A donor with mass ratio 5 in a magnetic field of 5, m = −1, odd in z: finding a lower bound with a short, complete proof

An electron moves at distance r from a charge 1 fixed at the origin, and at distance ρ from the z axis. Its mass is 5 along z and 1 across, so throughout, the z terms of ∇² and of products of gradients are divided by 5. A magnetic field of strength 5 is parallel to z. In the symmetric gauge, and with spin left out, it adds 5²/8 times the squared distance from the axis, and 5/2 times the angular momentum about it. E is the lowest level with angular momentum −1 about the z axis that is odd in z. In the crystal's effective atomic units
  H = −∇²/2 + V, with V = −1/r − 5/2 + 25ρ²/8.
A large variational calculation gives a computed E, which guides the searches but is not used in the proofs. The task is to prove a lower bound without a basis set, and to find an upper bound.

The configurations are 0 ≤ ρ ≤ r. The lowest state is unique and has no nodes beyond those that its symmetry forces, so it is χ times a function of r and ρ, where χ = (x − iy)z. As ∇²χ = 0, ∇²(χf) = χΔf, where Δf = ∇²f + 2∇χ·∇f/χ. Then
  |∇r|² = 1/5 + 4ρ²/(5r²), |∇ρ|² = 1, ∇r·∇ρ = ρ/r, Δr = 22/(5r) − 4ρ²/(5r³), Δρ = 3/ρ.

The local energy of φ = χ exp(−S) is
  W = Hφ/φ = V + ΔS/2 − |∇S|²/2.
For any state ψ of this form, integration by parts gives ⟨ψ|H − W|ψ⟩ = ∫|∇ψ − ψ∇φ/φ|²/2 ≥ 0, so E ≥ inf W (Barta's inequality). Here S must be finite inside the region. It may have cusps, but no kink across a surface, which would add a delta function to W. To be checked by hand, the proof must be short, so allow at most 25 terms in the numerator of W minus a constant, as one fraction in r and ρ. Limits are for ε → 0⁺. Proved bounds are rounded outwards.

A beam search adds simple terms to S one at a time, within that limit, with constants sized from the variational calculation. At each step it keeps up to three forms of S, judged by their gap to the computed E and the length of the numerator, and in all it tries about 110. The steps below retrace the start of the winning form, and show in hindsight that all but the last fall short of the final bound. Each new term is compared with others that are picked afterwards, from those that do clearly worse, or from the best few of those that are too long for the search.

Start with S = αr, for which
  W = (11α − 5)/(5r) − 2αρ²/(5r³) − α²/10 − 5/2 − 2α²ρ²/(5r²) + 25ρ²/8.
A search over simple configurations finds one that bounds inf W from above.
  At r = 1/ε, ρ = 0 (far away, along the axis), W tends to W₁ = −α²/10 − 5/2.
So inf W ≤ W₁ = −5/2 − α²/10. Whatever the coefficients, that is at most −2.5.

Some candidates for a term βf, with all the coefficients optimized (computed):
  f | terms in the numerator | best β | inf W
  rρ²/(1 + r²) | 32 | no gain (meaning under about 1% of what is left to gain)
  ρ³/(0.5 + r)² | 39 | no gain
  ρ² | 6 | 1.1 | 1.2
  ρ²/(2 + ρ) | 23 | 2.2 | 0.8
Another candidate within the limit, rρ²/(0.5 + r), does better at this step. But the winning form has f = ρ², for which Δf = 8, so that S = αr + βρ².
The winning form has one more term, ln(2 + r² − ρ²), which raises inf W to about 1.76 (computed). But no short proof is found beyond this step, so stop here.
This step's optimum has α ≈ 0.556 and β ≈ 1.10. To leave room to round the coefficients, aim for E ≥ 1.1. The best bound proved along the way is E ≥ 1.75, with S = 17r/30 + 11ρ²/10 + 11 ln(2 + r² − ρ²)/6, but its proof is not short enough to check by hand.

Round the coefficients to fractions one at a time, optimizing the rest again. Repeat with larger denominators, and keep the shortest proof found. With S = 2r/3 + ρ²,
  ∂S/∂r = 2/3
  ∂S/∂ρ = 2ρ
  ΔS = 44/(15r) − 8ρ²/(15r³) + 8
Multiply W − 1.1 by D = 360r³, which is positive, one part at a time:
  D(V − 1.1) = −360r² − 1296r³ + 1125r³ρ²
  DΔS/2 = 528r² − 96ρ² + 1440r³
  D|∇S|²/2 = 16r(r² + 4ρ²) + 480r²ρ² + 720r³ρ²
    = 16r³ + 64rρ² + 480r²ρ² + 720r³ρ²
  N = D(W − 1.1) = 168r² − 96ρ² + 128r³ − 64rρ² − 480r²ρ² + 405r³ρ²
W is lowest near r = 0.75, ρ = 0.75, so try simple squares, including some that are small there, along with factors that can't be negative in any configuration, and choose among them by linear programming:
  N = 45rρ²(2 − 3r)² + 58ρ²(1 − r)² + 2(77 + 64r)(r² − ρ²) + 14r² + 2r²ρ²
In the final forms, every term is a product of squares and of factors that are nonnegative in the allowed ranges, so W ≥ 1.1 everywhere, and E ≥ 1.1.

For an upper bound, try ψ = χP exp(−S), with S = αr and P a polynomial. With the parameters optimized (computed), a constant polynomial gives 2.226.
For one more term in it, eight candidates are tried. The best, and a few of those that do clearly worse, would give:
  r²: 1.953
  ρ²: 2.057
  r³: 1.931
Keep r³.

Take S = 11r/2 and P = 1 + 13r³. By the variational principle E ≤ ⟨WP² + |∇P|²/2⟩/⟨P²⟩, where ⟨X⟩ is the mean of X with weight |χ|² exp(−2S). Here
  W = V + ΔS/2 − |∇S|²/2 = 111/(10r) − 11ρ²/(5r³) − 221/40 − 121ρ²/(10r²) + 25ρ²/8
  P² = 1 + 26r³ + 169r⁶
  |∇P|²/2 = 1521r⁴/10 + 3042r²ρ²/5
Averaged over directions with weight |χ|², ρ² → 4r²/7. The radial integral has the weight r⁶, with r from 0 to ∞. Every integrand is then a polynomial times an exponential, and ∫rⁿ exp(−kr) = n!/kⁿ⁺¹.
With the exact means, ⟨P²⟩ ≈ 74.310 and ⟨WP² + |∇P|²/2⟩ ≈ 144.05, which proves E ≤ 1.939.

Together, 1.1 ≤ E ≤ 1.939, a window of 0.839. The continuum for this symmetry starts at 2.5, so the state is bound.